Exactly solvable pieces for the spin-1/2 Heisenberg model on the line graph of the tungsten carbide net, J = (1, 1/4, 3/4)

Spins 1/2 sit on the infinite line graph of the tungsten carbide net (a site on each of its bonds, with two sites joined if those bonds meet). Its 3D cell has six sites (A1 to A6), and A2(0,0,1) is A2 shifted by (0,0,1) cells. Each cell's 30 bonds form three symmetry classes:
class 1, J₁ = 1: A1–A2, A1–A2(0,0,1), A3–A5, A3–A5(0,0,−1), A4–A6, A4–A6(0,0,−1) (making chains)
class 2, J₂ = 1/4: A1–A3, A1–A3(1,0,1), A1–A4, A1–A4(1,1,1), A2–A5, A2–A5(1,0,−1), A2–A6, A2–A6(1,1,−1), A3–A6, A3–A6(0,1,−1), A4–A5, A4–A5(0,−1,−1) (making a connected net)
class 3, J₃ = 3/4: A1–A5, A1–A5(1,0,0), A1–A6, A1–A6(1,1,0), A2–A3, A2–A3(1,0,0), A2–A4, A2–A4(1,1,0), A3–A4, A3–A4(0,1,0), A5–A6, A5–A6(0,1,0) (making sheets)
H = Σ J Sᵢ·Sⱼ counts each bond once, with ħ = 1. Bound the ground-state energy per site, e.

Decimal bounds are rounded outwards (lower ones down, upper ones up). Gaps and percentages come from the printed numbers.

Let cₖ be the mean of ⟨S·S⟩ over class k. The classes have 1, 2 and 2 bonds per site, so e = c₁ + (1/2)c₂ + (3/2)c₃. An operator inequality on a small piece, averaged over its symmetry copies, constrains c₁, c₂ and c₃ in any state. Minimizing e under such constraints gives a lower bound. A piece's sites are numbered as listed, and a sum of spins shares its letter with its quantum number.

Single bonds allow −3/4 ≤ c₁, c₂, c₃ ≤ 1/4, so e ≥ −9/4, with the optimum c = (−3/4, −3/4, −3/4).

Stars.
(a) On the six-arm star {A1, A2, A3, A4, A2(0,0,1), A3(1,0,1), A4(1,1,1)}, K = S₂+…+S₇ and T = S₁+K give S₁·K = (1/2)T(T+1) − (1/2)K(K+1) − 3/8, with minimum −2 at (K, T) = (3, 5/2) (next −3/2 at (2, 3/2), then −1 at (1, 1/2)). Its bonds 1–2, 1–5 (class 1) and 1–3, 1–4, 1–6, 1–7 (class 2) give 2c₁ + 4c₂ ≥ −2, which the last optimum's −9/2 violates.
(b) The six-arm star {A1, A2, A5, A6, A2(0,0,1), A5(1,0,0), A6(1,1,0)} has the levels of (a). Its bonds 1–2, 1–5 (class 1) and 1–3, 1–4, 1–6, 1–7 (class 3) give 2c₁ + 4c₃ ≥ −2, which the last optimum's −9/2 violates.
By (a) and (b), e = (1/8)(2c₁ + 4c₂) + (3/8)(2c₁ + 4c₃) ≥ −1/4 − 3/4 = −1, now at c = (−1/2, −1/4, −1/4).

Simplices.
(c) On the 5-site simplex {A1, A3, A4, A5, A6}, T = S₁+…+S₅ gives (the sum of all pairs' products among S₁, S₂, S₃, S₄, S₅) = (1/2)T(T+1) − 15/8, with minimum −3/2 at T = 1/2 (next 0 at 3/2, then 5/2 at 5/2). Its bonds 2–4, 3–5 (class 1), 1–2, 1–3, 2–5, 3–4 (class 2) and 1–4, 1–5, 2–3, 4–5 (class 3) give 2c₁ + 4c₂ + 4c₃ ≥ −3/2, which the last optimum's −3 violates.
The new optimum also rests on a piece of an earlier kind.
(d) On the two-arm star {A1, A2, A2(0,0,1)}, K = S₂+S₃ and T = S₁+K give S₁·K = (1/2)T(T+1) − (1/2)K(K+1) − 3/8, with minimum −1 at (K, T) = (1, 1/2) (next 0 at (0, 1/2), then 1/2 at (1, 3/2)). Its two bonds of class 1 give 2c₁ ≥ −1, which the last optimum's −1 just meets.
By (d), (b) and (c), e = (1/8)(2c₁) + (1/4)(2c₁ + 4c₃) + (1/8)(2c₁ + 4c₂ + 4c₃) ≥ −1/8 − 1/2 − 3/16 = −13/16, now at c = (−1/2, 1/8, −1/4).

Complete multipartite pieces gain nothing, as c = (−1/2, 1/8, −1/4) still satisfies all 17 inequalities kept for these pieces, which aren't listed here.

Pieces with weighted inner bonds.
(e) On the 5-site piece {A1, A2(0,0,1), A2, A3, A5}, K = S₃+S₄+S₅, L = S₂+K and T = S₁+L give 3S₁·L + S₃·S₄ + S₃·S₅ + S₄·S₅ = (3/2)T(T+1) − (3/2)L(L+1) + (1/2)K(K+1) − 9/4, with minimum −15/4 at (K, L, T) = (1/2, 1, 1/2) and (3/2, 2, 3/2) (next −9/4 at (3/2, 1, 1/2)). Its bonds 1–2, 1–3, 4–5 (class 1), 1–4, 3–5 (class 2) and 1–5, 3–4 (class 3), counted with their weights, give 7c₁ + 4c₂ + 4c₃ ≥ −15/4, which the last optimum's −4 violates.
(f) The 5-site piece {A1, A2(0,0,1), A2, A5, A6} has the levels of (e). Its bonds 1–2, 1–3 (class 1), 3–4, 3–5 (class 2) and 1–4, 1–5, 4–5 (class 3), counted with their weights, give 6c₁ + 2c₂ + 7c₃ ≥ −15/4, which the last optimum's −9/2 violates.
(g) On the 7-site piece {A1, A2, A5, A6, A2(0,0,1), A5(1,0,0), A6(1,1,0)}, K = S₂+S₃+S₄, L = S₅+S₆+S₇, M = K+L and T = S₁+M give 3S₁·M + S₅·S₆ + S₅·S₇ + S₆·S₇ + S₂·S₃ + S₂·S₄ + S₃·S₄ = (3/2)T(T+1) − (3/2)M(M+1) + (1/2)L(L+1) + (1/2)K(K+1) − 27/8, with minimum −9/2 at (K, L, M, T) = (1/2, 1/2, 1, 1/2), (1/2, 3/2, 2, 3/2) and (3/2, 3/2, 3, 5/2) (next −3 at (1/2, 3/2, 1, 1/2) and (3/2, 3/2, 2, 3/2)), up to swapping like groups of sites. Its two class-1, four class-2 and six class-3 bonds, counted with their weights, give 6c₁ + 4c₂ + 14c₃ ≥ −9/2, which the last optimum's −6 violates.
By (e), (f) and (g), e = (1/40)(7c₁ + 4c₂ + 4c₃) + (3/40)(6c₁ + 2c₂ + 7c₃) + (1/16)(6c₁ + 4c₂ + 14c₃) ≥ −3/32 − 9/32 − 9/32 = −21/32, now at c = (−1/2, 1/16, −1/8).

Trial states give upper bounds.
Point the spins in a plane, with A1 at 0°, A2 at 180°, A3 at 60°, A4 at 300°, A5 at 240°, A6 at 120° in every cell. Then c₁ = (1/4)cos 180°, c₂ = (1/4)cos 60° and c₃ = (1/4)cos 120°, so e ≤ −3/8 = −0.375.
Put A2, A5 and A6 down and A1, A3 and A4 up in every cell. Then 6 of 6, 4 of 12 and 8 of 12 bonds are antiparallel, so c = (−1/4, 1/12, −1/12) and e ≤ −1/3 < −0.3333.
On each antiparallel bond of class 1 or 3, with i up and j down, now apply exp(−2iθ SˣᵢSʸⱼ), and write s = sin θ, u = cos θ. These gates commute, and a partner of spin S shortens a site's mean spin by u^(2S). Summing 2S over a site's partners gives m = 6 (A1, A2) and 4 (A3, A4, A5, A6). With g = uᵐ⁻¹, a gated bond's ⟨S·S⟩ is multiplied by gᵢgⱼ + s(gᵢ + gⱼ), and any other's by u^(2S) for each partner that its ends don't share:
  c₁ = −(1/6)u⁶ − (1/12)u¹⁰ − (1/3)su³ − (1/6)su⁵
  c₂ = (1/6)u⁶ − (1/12)u⁸
  c₃ = (1/12)u⁶ − (1/6)u⁸ − (1/6)su³ − (1/6)su⁵
At s = 0.27, c ≈ (−0.3075, 0.0712, −0.1341) and e ≤ −0.4730.
Or isolate the bonds {A1, A2}, {A3, A5} and {A4, A6}, repeated in every cell. Rotation-averaged ground states make all other bonds vanish. So e ≤ (−3 × 3/4)/6 = −3/8 = −0.375.

Each row keeps the pieces above it, except in the last column. Gaps run from the exact fractions above to the −0.4730 of the gated state, relative to its magnitude.
pieces added | inequalities kept for these pieces (the strongest for each left side) | e ≥ | gap | e ≥ from these and single bonds
single bonds | 6 | −2.2500 | 376% | −2.2500
stars | 21 | −1.0000 | 111% | −1.0000
simplices | 6 | −0.8125 | 72% | −1.0000
complete multipartite pieces | 17 | −0.8125 | 72% | −1.0000
pieces with weighted inner bonds | 297 | −0.6563 | 39% | −0.6563
The last column also rests on:
  2c₁ + 3c₂ + 4c₃ ≥ −7/4, from equal weights on the triangular bipyramid {A2, A4, A5, A1, A3}
  for simplices, e = (1/4)c₁ + (−c₂) + (3/8)(2c₁ + 4c₂ + 4c₃) ≥ −3/16 − 1/4 − 9/16 = −1
  for complete multipartite pieces, e = (1/4)c₁ + (5/8)(−c₂) + (3/8)(2c₁ + 3c₂ + 4c₃) ≥ −3/16 − 5/32 − 21/32 = −1
Of the inequalities kept in all rows together, 333 aren't printed above, as no bound in the table needs them.

So −0.6563 ≤ e ≤ −0.4730. The gated state leaves slack 1.3459 in (e), 1.1087 in (f) and 1.0624 in (g). Multiplied by 1/40, 3/40 and 1/16, that is 18.4%, 45.4% and 36.2% of the gap of 0.1833. With e ≤ −0.4730, single bonds and the lettered inequalities force −0.500 ≤ c₁ ≤ 0.042; c₂ ≥ −0.202; −0.383 ≤ c₃ ≤ 0.059.

Varying J₂ alone also uses:
  8c₂ + 2c₃ ≥ −5/2, from weights 2 (1–2, 1–3, 1–4, 1–5) and 1 (2–3, 4–5) on the bow tie {A1, A3, A4, A3(1,0,1), A4(1,1,1)}
  4c₁ + 10c₃ ≥ −7/2, from weights 2 (1–2, 1–3, 1–4, 1–5, 1–6, 1–7) and 1 (4–5, 6–7) on the 7-site piece {A1, A2, A2(0,0,1), A5, A6, A5(1,0,0), A6(1,1,0)}
  6c₁ + 12c₂ + 6c₃ ≥ −9/2, from weights 3 (1–2, 1–3, 1–4, 1–5, 1–6, 1–7) and 1 (2–3, 2–4, 3–4, 5–6, 5–7, 6–7) on the 7-site piece {A1, A2, A3, A4, A2(0,0,1), A3(1,0,1), A4(1,1,1)}
  4c₁ + 12c₂ + 12c₃ ≥ −4, from weights 2 (1–2, 1–3, 1–4, 1–5, 1–6, 1–7, 1–8, 1–9) and 1 (2–3, 2–4, 2–5, 3–4, 3–5, 4–5, 6–7, 6–8, 6–9, 7–8, 7–9, 8–9) on the 9-site piece {A1, A3, A4, A5, A6, A5(1,0,0), A3(1,0,1), A6(1,1,0), A4(1,1,1)}
The bound is then a broken line:
J₂ | optimal c | e ≥
0 to 3/14 | (−1/2, 3/20, −3/20) | −29/40 + (3/10)J₂
3/14 to 23/74 | (−1/2, 1/16, −1/8) | −11/16 + (1/8)J₂
23/74 to 3/4 | (−9/20, −3/100, −3/25) | −63/100 − (3/50)J₂
3/4 to 1 | (−9/20, −3/20, 0) | −9/20 − (3/10)J₂
1 to 9/8 | (−1/4, −1/4, 0) | −1/4 − (1/2)J₂
9/8 to 2 | (−1/7, −9/28, 1/28) | −5/56 − (9/14)J₂